Closed walks for free fermions on a graph of ten sites and ten bonds

Each site has one fermion mode, and the number of particles is free. Enclose the lowest eigenvalue E₀ of
  (a) H = (−2c₁†c₂ − 2c₂†c₃ − 2c₃†c₄ − 3c₃†c₅ − 3c₄†c₆ − 2c₅†c₇ − 2c₅†c₈ − c₆†c₉ − 3c₇†c₉ − 2c₈†c₁₀ + h.c.) + c₁†c₁ + c₂†c₂ − c₃†c₃ − c₄†c₄ − c₅†c₅ + c₆†c₆ − c₇†c₇ + c₈†c₈ + c₉†c₉ + c₁₀†c₁₀
  (b) H = (−c₁†c₂ − c₂†c₃ − c₃†c₄ − c₃†c₅ − c₄†c₆ − c₅†c₇ − c₅†c₈ − c₆†c₉ − c₇†c₉ − c₈†c₁₀ + h.c.)

Bounds, including intermediate ones, are rounded outwards (lower ones down, upper ones up). Percentages come from the rounded numbers as printed.

(a) Let T be the one-particle matrix. Filling its negative levels gives E₀ = (tr T − S)/2, with S = tr |T|. S is bounded through the traces of powers of T, which are sums over closed walks. Here tr T = 2. Applied to each site's unit vector, T, T² and T³ give
  site 1 (and 10, in another order): (1, −2, 0, 0, 0, 0, 0, 0, 0, 0), (5, −4, 4, 0, 0, 0, 0, 0, 0, 0), (13, −22, 4, −8, −12, 0, 0, 0, 0, 0)
  site 2 (and 8): (−2, 1, −2, 0, 0, 0, 0, 0, 0, 0), (−4, 9, 0, 4, 6, 0, 0, 0, 0, 0), (−22, 17, −44, −4, −6, −12, −12, −12, 0, 0)
  site 3 (and 5): (0, −2, −1, −2, −3, 0, 0, 0, 0, 0), (4, 0, 18, 4, 6, 6, 6, 6, 0, 0), (4, −44, −44, −58, −84, −6, −18, −6, −24, −12)
  site 4 (and 7): (0, 0, −2, −1, 0, −3, 0, 0, 0, 0), (0, 4, 4, 14, 6, 0, 0, 0, 3, 0), (−8, −4, −58, −22, −18, −45, −21, −12, 3, 0)
  site 6 (and 9): (0, 0, 0, −3, 0, 1, 0, 0, −1, 0), (0, 0, 6, 0, 0, 11, 3, 0, −2, 0), (0, −12, −6, −45, −24, 13, 3, 0, −22, 0)
Their squared norms add up to tr T² = 2·5 + 2·9 + 2·18 + 2·14 + 2·11 = 114, tr T⁴ = 2·57 + 2·149 + 2·500 + 2·273 + 2·170 = 2298 and tr T⁶ = 2·877 + 2·3193 + 2·15424 + 2·6871 + 2·3443 = 59616. By Hölder's inequality, √((tr T²)³/tr T⁴) ≤ S ≤ √(n tr T²) for n sites. That is √(114³/2298) ≤ S ≤ √(10·114), or 25.3911 ≤ S ≤ 33.7639.

By the rows' sums of absolute values, every level has a size x between 0 and 8. Sum over the levels a polynomial that is nonnegative there, and whose only odd power is x:
  (x − 3)²(8 − x)(x + 14) = −x⁴ + 139x² − 726x + 1008, so S ≤ (−2298 + 139·114 + 1008·10)/726 = 358/11 ≤ 32.5455
  (x² − 8x + 14)²(x² + 16x + 78) = x⁶ − 86x⁴ + 3788x² − 14336x + 15288, so S ≤ (59616 − 86·2298 + 3788·114 + 15288·10)/14336 ≤ 31.1594
  x(x − 4)²(8 − x)(x² + 16x + 72) = −x⁶ + 104x⁴ − 3712x² + 9216x, so S ≥ (59616 − 104·2298 + 3712·114)/9216 = 1693/64 ≥ 26.4531
Finally, E₀ = (2 − S)/2.

Hence −14.5797 ≤ E₀ ≤ −12.2265, a gap of 18% of the upper bound's depth below the spectrum's mean (at 1). Numerically (uncertified) E₀ ≈ −14.0514, so the upper bound has 78% of the slack.

(b) Here tr T = 0. Applied to each site's unit vector, T, T² and T³ give
  site 1 (and 10): (0, −1, 0, 0, 0, 0, 0, 0, 0, 0), (1, 0, 1, 0, 0, 0, 0, 0, 0, 0), (0, −2, 0, −1, −1, 0, 0, 0, 0, 0)
  site 2 (and 8): (−1, 0, −1, 0, 0, 0, 0, 0, 0, 0), (0, 2, 0, 1, 1, 0, 0, 0, 0, 0), (−2, 0, −4, 0, 0, −1, −1, −1, 0, 0)
  site 3 (and 5): (0, −1, 0, −1, −1, 0, 0, 0, 0, 0), (1, 0, 3, 0, 0, 1, 1, 1, 0, 0), (0, −4, 0, −4, −5, 0, 0, 0, −2, −1)
  site 4 (and 7): (0, 0, −1, 0, 0, −1, 0, 0, 0, 0), (0, 1, 0, 2, 1, 0, 0, 0, 1, 0), (−1, 0, −4, 0, 0, −3, −2, −1, 0, 0)
  site 6 (and 9): (0, 0, 0, −1, 0, 0, 0, 0, −1, 0), (0, 0, 1, 0, 0, 2, 1, 0, 0, 0), (0, −1, 0, −3, −2, 0, 0, 0, −3, 0)
So tr T² = 2 + 2·2 + 2·3 + 2·2 + 2·2 = 20, tr T⁴ = 2·2 + 2·6 + 2·13 + 2·7 + 2·6 = 68 and tr T⁶ = 2·6 + 2·23 + 2·62 + 2·31 + 2·23 = 290. By Hölder's inequality, √(20³/68) ≤ S ≤ √(10·20), or 10.8465 ≤ S ≤ 14.1422.

Now x ≤ 3:
  (2x − 3)²(3 − x)(x + 6) = −4x⁴ + 99x² − 243x + 162, so S ≤ (−4·68 + 99·20 + 162·10)/243 = 3328/243 ≤ 13.6955
  (x² − 3x + 2)²(x² + 6x + 11) = x⁶ − 12x⁴ + 75x² − 108x + 44, so S ≤ (290 − 12·68 + 75·20 + 44·10)/108 = 707/54 ≤ 13.0926
  x(2x − 3)²(3 − x)(8x² + 48x + 81) = −32x⁶ + 468x⁴ − 2349x² + 2187x, so S ≥ (32·290 − 468·68 + 2349·20)/2187 ≥ 11.1732
Finally, E₀ = −S/2.

Hence −6.5463 ≤ E₀ ≤ −5.5866, a gap of 17% of the upper bound's depth below the spectrum's mean (at 0). Numerically E₀ ≈ −6.4323, so the upper bound has 88% of the slack.